N–H stretches of 4-aminooxazole with 2 quanta

In 4-aminooxazole (SMILES Nc1cocn1), take 2 N–H bonds that share their N atom, namely those of the NH₂ group, and no other motion. With Δrᵢ a bond's extension and Morse parameters a = (2.14, 2.13) Å⁻¹, let xᵢ = aᵢΔrᵢ ∈ ℝ, pᵢ = −i∂/∂xᵢ and yᵢ = 1 − exp(−xᵢ). Masses, angles and B3LYP/def2-SVP force constants, rounded, give in cm⁻¹

H = 82.1p₁² + 81.3p₂² − 4.23p₁p₂ + 40300y₁² + 40400y₂² − 280y₁y₂.

With eigenvalues E₀ ≤ E₁ ≤ … counted by multiplicity, enclose the cluster E₃ to E₅, in which the bonds share 2 quanta. All claims are about this model, not about experiment.

Bounds, including derived ones and the highest Ritz value, are rounded outwards (lower ones down, upper ones up), and the fraction paid for each cross term is rounded up. Percentages come from the printed numbers.

Uncoupled, the Morse levels are 3637.928(v + ½) − 82.1(v + ½)² for bond 1 and 3624.649(v + ½) − 81.3(v + ½)² for bond 2. In products of those states the cluster's diagonal energies are 10373.0 for |20⟩; 10524.9 for |11⟩; 10351.2 for |02⟩. Moving one quantum gives elements such as ⟨20|H|11⟩ = −67.8; for harmonic bonds 1 and 2 with a single quantum it would be −2.115·22.22 − 140/22.22 = −53.3, where 22.22 is the geometric mean of √(40300/82.1) and √(40400/81.3). The eigenvalues of this block are the usual local-mode estimate, and are not bounds.

To count levels, pay for each cross term out of its two squares (2|ab| ≤ a² + b²). That leaves 0.974 of the pᵢ² terms and 0.996 of the yᵢ² terms, so H is at least a sum of Morse oscillators with levels 3583.136(v + ½) − 79.9654(v + ½)² for bond 1 and 3570.057(v + ½) − 79.1862(v + ½)² for bond 2. It gives E₃ ≥ 10201.8, which is 112 too low. But it has just 6 states with at most 2 quanta, and the lowest of the others, |03⟩, proves E₆ ≥ 13296.7.

That is 2728 above the highest Ritz value in those 6 products, 10569.17, so Temple's inequality, with that Ritz vector's variance, gives E₅ ≥ 10567.09. For the other levels it would divide by spacings inside the cluster. Lehmann's method needs only the outer gap: if (H − λ)(H − 13296.7) is negative on a j-dimensional space, then E_(6−j) > λ. The table gives the distance between Lehmann's and Ritz's bounds before rounding, for three levels and for the widest in the cluster, which is also given relative to the cluster's spread of 255.

quanta in the basis | functions | E₀ | E₃ | E₅ | widest | widest/spread | time
≤ 2 | 6 | 0.014 | 1.6 | 2.1 | 2.1 | 0.82% | 20 ms
≤ 4 | 15 | 0.00012 | 0.31 | 0.15 | 0.31 | 0.12% | 20 ms
≤ 6 | 28 | 2.0×10⁻⁶ | 0.0055 | 0.0024 | 0.0055 | 0.0022% | 20 ms
≤ 8 | 45 | 1.2×10⁻⁷ | 0.00015 | 7.2×10⁻⁵ | 0.00015 | 5.9×10⁻⁵% | 30 ms

The best enclosures are 3590.07492 ≤ E₀ ≤ 3590.07493 and the following. The last column is the Ritz state's weight on products with all quanta in one bond, uncertified.

level | enclosure | block's eigenvalue | which is | weight
E₃ | [10313.3372, 10313.3375] | 10313.989 | too high | 0.83
E₄ | [10365.4318, 10365.4320] | 10366.183 | too high | 0.99
E₅ | [10568.2293, 10568.2294] | 10568.981 | too high | 0.18

The same calculation encloses the lower clusters. The lowest 2 levels of a cluster span [100.12, 100.13] with 1 quantum and [52.094, 52.095] with 2. So for these N–H bonds the span provably shrinks from 1 to 2 quanta.

Gaps and ratios use the printed bounds unless stated. Intermediate decimals and uncertified values are each rounded from full precision.